The ground-state spin of Ni₅Mn₄ as a triangle of triangles

Sites 1, 6, 7, 8, 9 are Ni²⁺ (s = 1); sites 2, 3, 4, 5 are Mn²⁺ (s = 5/2). H = Σ J Sᵢ·Sⱼ over 12 bonds (model values, cm⁻¹):
J = 20 on 7–8, 7–9, 8–9
J = 4 on 1–2, 1–3, 1–9, 3–4, 4–6, 5–6, 6–7
J = 3 on 2–3, 4–5
Without diagonalizing, which total spin from 0 to 15 has the least energy E(S)? M is the total Sᶻ.

Bounds are rounded outwards (lower ones down, upper ones up). Differences and the percentage come from the printed bounds.

Lieb–Mattis fails on the loop 1–2–3–1, with its 3 antiferromagnetic bonds. A best collinear state turns 2, 4, 6, 9 down and frustrates 1–3, 4–6, 7–8, for an energy −170.5 + 2×40 = −90.5 and |M| = 1.

S(A) sums the spins on the sites A, and a ⊗ b → c gives the sizes of two spins and of their sum. In a coupled state Sᵢ acts as gᵢS(A) (projection theorem), with g = 1 at first. Joining A to B adds the energy K times the product S(A)·S(B), where K = Σ J gᵢgⱼ over the bonds between them:
  S₈ with S₉, 1 ⊗ 1 → 1: product (2 − 2 − 2)/2 = −1, K = 20, energy −20; g scales by 1/2 and 1/2.
  S₅ with S₆, 5/2 ⊗ 1 → 5/2: product (8.75 − 8.75 − 2)/2 = −1, K = 4, energy −4; g scales by (8.75 − 1)/8.75 = 31/35 and 4/35.
  S₇ with S(8,9), 1 ⊗ 1 → 0: product (0 − 2 − 2)/2 = −2, K = 2×20×(1/2) = 20, energy −40.
  S₁ with S₂, 1 ⊗ 5/2 → 5/2: product (8.75 − 2 − 8.75)/2 = −1, K = 4, energy −4; g scales by (2 − 1)/8.75 = 4/35 and 31/35.
  S(1,2) with S₄, 5/2 ⊗ 5/2 → 5: product (30 − 8.75 − 8.75)/2 = 6.25, K = 0, energy 0; g scales by 1/2 and 1/2.
  S₃ with S(5,6), 5/2 ⊗ 5/2 → 5: product (30 − 8.75 − 8.75)/2 = 6.25, K = 0, energy 0; g scales by 1/2 and 1/2.
  S(1,2,4) with S(3,5,6), 5 ⊗ 5 → 0: product (0 − 30 − 30)/2 = −30, K = 2×4×(2/35)×(1/2) + 2×3×(31/70)×(1/2) + 4×(1/2)×(1/2) = 179/70, energy −537/7.
So min E ≤ −20 − 2×4 − 40 − 537/7 = −1013/7, with S = 0. A matrix-product state certifies E(0) ≤ −147.61. Any sector with a lower bound above that is out.

Split H − 12.5M into solvable pieces, whose minima add up to a lower bound. M′ is a piece's own M:
  S₁·S₂ − 3.5M′ is least at 1 ⊗ 5/2 → 5/2: −1 − 3.5×(5/2) = −9.75; likewise S₅·S₆
  4 S₃·S₄ − 3.5M′ is least at 5/2 ⊗ 5/2 → 0: 4×(−8.75) − 3.5×0 = −35
  S₁·S(3,9) is least at 1 ⊗ 7/2 → 5/2: −4.5; likewise S₆·S(4,7)
  1.5 S₇·S(6,8) is least at 1 ⊗ 2 → 1: 1.5×(−3) = −4.5; likewise S₉·S(1,8)
  1.5 S₇·S(6,8,9) is least at 1 ⊗ 3 → 2: 1.5×(−4) = −6; likewise S₉·S(1,7,8)
  1.5 S(1,2,3)² − 9M′ is least at spin 2: 1.5×6 − 9×2 = −9; likewise S(4,5,6)²
  8.5 S(7,8,9)² − 12.5M′ is least at spin 0: 8.5×0 − 12.5×0 = 0
Bonds in several pieces get their full J: 3 + 1 = 4 on 1–2, 1–3; 2×1.5 + 1 = 4 on 1–9; 17 + 2×1.5 = 20 on 7–8, 7–9 (and bonds equivalent by symmetry). The pieces' fields total 9 + 3.5 = 12.5 on 1…6; 12.5 on 7, 8, 9. Subtract the squares' s(s+1) terms, 109.5. The sum is −2×9.75 − 35 − 2×4.5 − 2×4.5 − 2×6 − 2×9 − 109.5 = −212, so at M = S, E(S) ≥ −212 + 12.5S. That reaches −147.61 at S ≈ 5.15, and excludes S ≥ 6.

A moment bound minimizes ⟨H⟩ requiring only ⟨O†O⟩ ≥ 0 for spin polynomials O of a given degree (at degree 3, scalars and vectors on connected sites), and that S² acts as S(S+1) in the moments used. Optimality adds two facts about a sector's lowest state: ⟨[H, Sᵢ·Sⱼ×Sₖ]⟩ = 0, and ⟨[O, [H, O]]⟩ ≥ 0 for O = Σ c Sᵢ·Sⱼ. Certified bounds on E(S) (costs are for S = 0), with a dash where one wasn't run:
S | multiplets | degree 1 (20 moments, <0.1 s) ≥ | degree 2 (366, 0.2 s) ≥ | + optimality (366, 0.4 s) ≥ | + degree 3 (1225, 2 s) ≥ | trial ≤
0 | 933 | −174.03 | −149.98 | −149.67 | −147.86 | −147.61
1 | 2646 | −173.61 | −149.10 | −148.77 | −147.15 | −146.65
2 | 3940 | −171.70 | −146.84 | – | – | –
3 | 4655 | −168.45 | −142.96 | – | – | –
4 | 4761 | −162.95 | −136.93 | – | – | –
5 | 4348 | −154.62 | −128.17 | – | – | –
The spins not listed are already excluded.

Degree 1 removes none; degree 2 removes S = 2 to 5; optimality removes none; degree 3 removes S = 1. E(0) is enclosed to 0.25 cm⁻¹ (0.17% of 147.61). So the ground state has S = 0, and not the collinear 1. The lowest level of another spin lies between −147.15 + 147.61 = 0.46 and −146.65 + 147.86 = 1.21 cm⁻¹ higher.

Uncertified, symmetrized ⟨Sᵢ·Sⱼ⟩ at S = 0 in the last relaxation (trial state in brackets), for one bond of each symmetry class: −1.53 (−1.45) on 1–2, −0.61 (−0.69) on 1–3, −0.64 (−0.59) on 1–9, −6.46 (−6.46) on 2–3, −7.27 (−7.24) on 3–4, −0.99 (−0.99) on 7–8, −0.90 (−0.92) on 7–9.